A one-dimensional cluster A₃B₂ with contact forces

The real line holds three bosons A of mass 1 and two bosons B of mass 1. H = Σpᵢ²/2mᵢ + Σgᵢⱼδ(xᵢ − xⱼ) over ten pairs (ħ = 1), where g(AA) = −1, g(AB) = −4 and g(BB) = −3. Is A₃B₂ stable, and where is the bottom E of its spectrum?

Decimal bounds, including those on the margin of stability, are rounded outwards (lower ones down, upper ones up). Percentages come from the printed bounds.

A pair of reduced mass μ has the cusp exp(−κ|x|), with κ = −μg: κ(AA) = 1 × 1/2 = 1/2, κ(AB) = 4 × 1/2 = 2 and κ(BB) = 3 × 1/2 = 3/2. So A₂ is bound at −½ × 1/2 × 1 = −1/4, AB is bound at −½ × 2 × 4 = −4 and B₂ is bound at −½ × 3/2 × 3 = −9/4.

Hall–Post: the internal kinetic energy is the sum of the pairs' relative ones with weights (mᵢ + mⱼ)/5, and each weight divides that pair's energy. That gives E ≥ −3 × (1/4)/(2/5) − 6 × 4/(2/5) − (9/4)/(2/5) = −135/2 = −67.5000.

Barta: E is at least the least Hψ/ψ of any positive ψ. The product ψ of the ten cusps cancels every δ, and decays in each gap at the rate a = Σκ of the pairs spanning it. With vᵢ = −∂ᵢ ln ψ/mᵢ, the six orderings up to reflection have
ordering | a | v | Hψ/ψ = −Σ½mv² | probability
AAABB | 5, 9, 12, 15/2 | −5, −4, −3, 9/2, 15/2 | −25/2 − 8 − 9/2 − 81/8 − 225/8 = −253/4 | 289/2209
AABAB | 5, 9, 17/2, 15/2 | −5, −4, 1/2, 1, 15/2 | −25/2 − 8 − 1/8 − 1/2 − 225/8 = −197/4 | 408/2209
AABBA | 5, 9, 17/2, 5 | −5, −4, 1/2, 7/2, 5 | −25/2 − 8 − 1/8 − 49/8 − 25/2 = −157/4 | 612/2209
ABAAB | 5, 17/2, 17/2, 15/2 | −5, −7/2, 0, 1, 15/2 | −25/2 − 49/8 − 1/2 − 225/8 = −189/4 | 432/2209
ABABA | 5, 17/2, 17/2, 5 | −5, −7/2, 0, 7/2, 5 | −25/2 − 49/8 − 49/8 − 25/2 = −149/4 | 324/2209
BAAAB | 15/2, 17/2, 17/2, 15/2 | −15/2, −1, 0, 1, 15/2 | −225/8 − 1/2 − 1/2 − 225/8 = −229/4 | 144/2209
The least value, in AAABB, proves E ≥ −253/4 = −63.2500. The probabilities go as 1/Πa, halved for ABABA and BAAAB with no separate mirror image, and averaging gives E ≤ −412477/8836 ≤ −46.6814.

The v need not be a gradient. Squaring ∂ᵢ + mᵢvᵢ proves E ≥ −max Σ½mv² whenever the separation speeds of two neighbours, before and after their exchange, add up to at least −2g: 2 for AA, 8 for AB and 6 for BB. The optimum rounds to this, with v reversed and negated in mirror images.
ordering | v | Σ½mv²
AAABB | −4.43, −3.43, −2.43, 3.65, 6.65 | 47.41985
AABAB | −5.02, −4.02, 0.03, 1.95, 7.06 | 47.5039
AABBA | −5.31, −4.31, 0.24, 3.24, 6.13 | 47.45215
ABAAB | −5.61, −3.43, 0.52, 1.52, 7.01 | 47.47895
ABABA | −5.96, −3.45, 0, 3.45, 5.96 | 47.4241
BAAAB | −6.82, −1, 0, 1, 6.82 | 47.5124
In AABBA, for instance, AA has 2 × 1 = 2, AB has 4.55 + 3.45 = 8 with ABABA, BB has 2 × 3 = 6 and BA has 2.89 + 5.11 = 8 with AABAB. Hence E ≥ −47.5124.

For an upper bound, let the rate in a gap depend freely on the two groups that it separates: a = 5.4 for A–A₂B₂, 7.1 for B–A₃B, 9.1 for A₂–AB₂, 8.8 for AB–A₂B and 11.2 for B₂–A₃.
ordering | probability | v | Σ½mv² | contacts Σga
AAABB | 0.1509 | −5.4, −3.7, −2.1, 4.1, 7.1 | 57.24 | −5.4 − 9.1 − 44.8 − 21.3 = −80.6
AABAB | 0.1920 | −5.4, −3.7, 0.3, 1.7, 7.1 | 48.12 | −5.4 − 36.4 − 35.2 − 28.4 = −105.4
AABBA | 0.2525 | −5.4, −3.7, 0.3, 3.4, 5.4 | 41.83 | −5.4 − 36.4 − 26.4 − 21.6 = −89.8
ABAAB | 0.1986 | −5.4, −3.4, 0, 1.7, 7.1 | 47.01 | −21.6 − 35.2 − 8.8 − 28.4 = −94
ABABA | 0.1305 | −5.4, −3.4, 0, 3.4, 5.4 | 40.72 | −21.6 − 35.2 − 35.2 − 21.6 = −113.6
BAAAB | 0.0755 | −7.1, −1.7, 0, 1.7, 7.1 | 53.30 | −28.4 − 8.8 − 8.8 − 28.4 = −74.4
The unrounded entries give E ≤ −47.0728, and sums of 3, 8 and 24 such functions, with identical particles told apart and then symmetrized, give −47.1619, −47.2075 and −47.2276 (4.7 s).

Against E ≤ −47.2276, relative gaps are 43% for Hall–Post, 34% for Barta and 0.50% for the unrounded v, whose bound is −47.4639 (10 ms). Uncertified, the optimum's multipliers (and the trial state) give probability 0.229 (0.241) to AABBA, 0.199 (0.199) to ABAAB and 0.199 (0.197) to AABAB, the trial state's three likeliest orderings, while ⟨δ⟩ is 2.44 (2.51) for AA, 3.24 (3.21) for AB and 3.30 (3.28) for BB.

The same bound on the fragments gives thresholds of at least −28.6396 for A + A₂B₂, at least −17.6667 for B + A₃B, at least −13.8386 for AB + A₂B, at least −13.7914 for A₂ + AB₂ and −13/4 for B₂ + A₃. So A₃B₂ is stable, by at least 18.5880, or about 39% of |E|.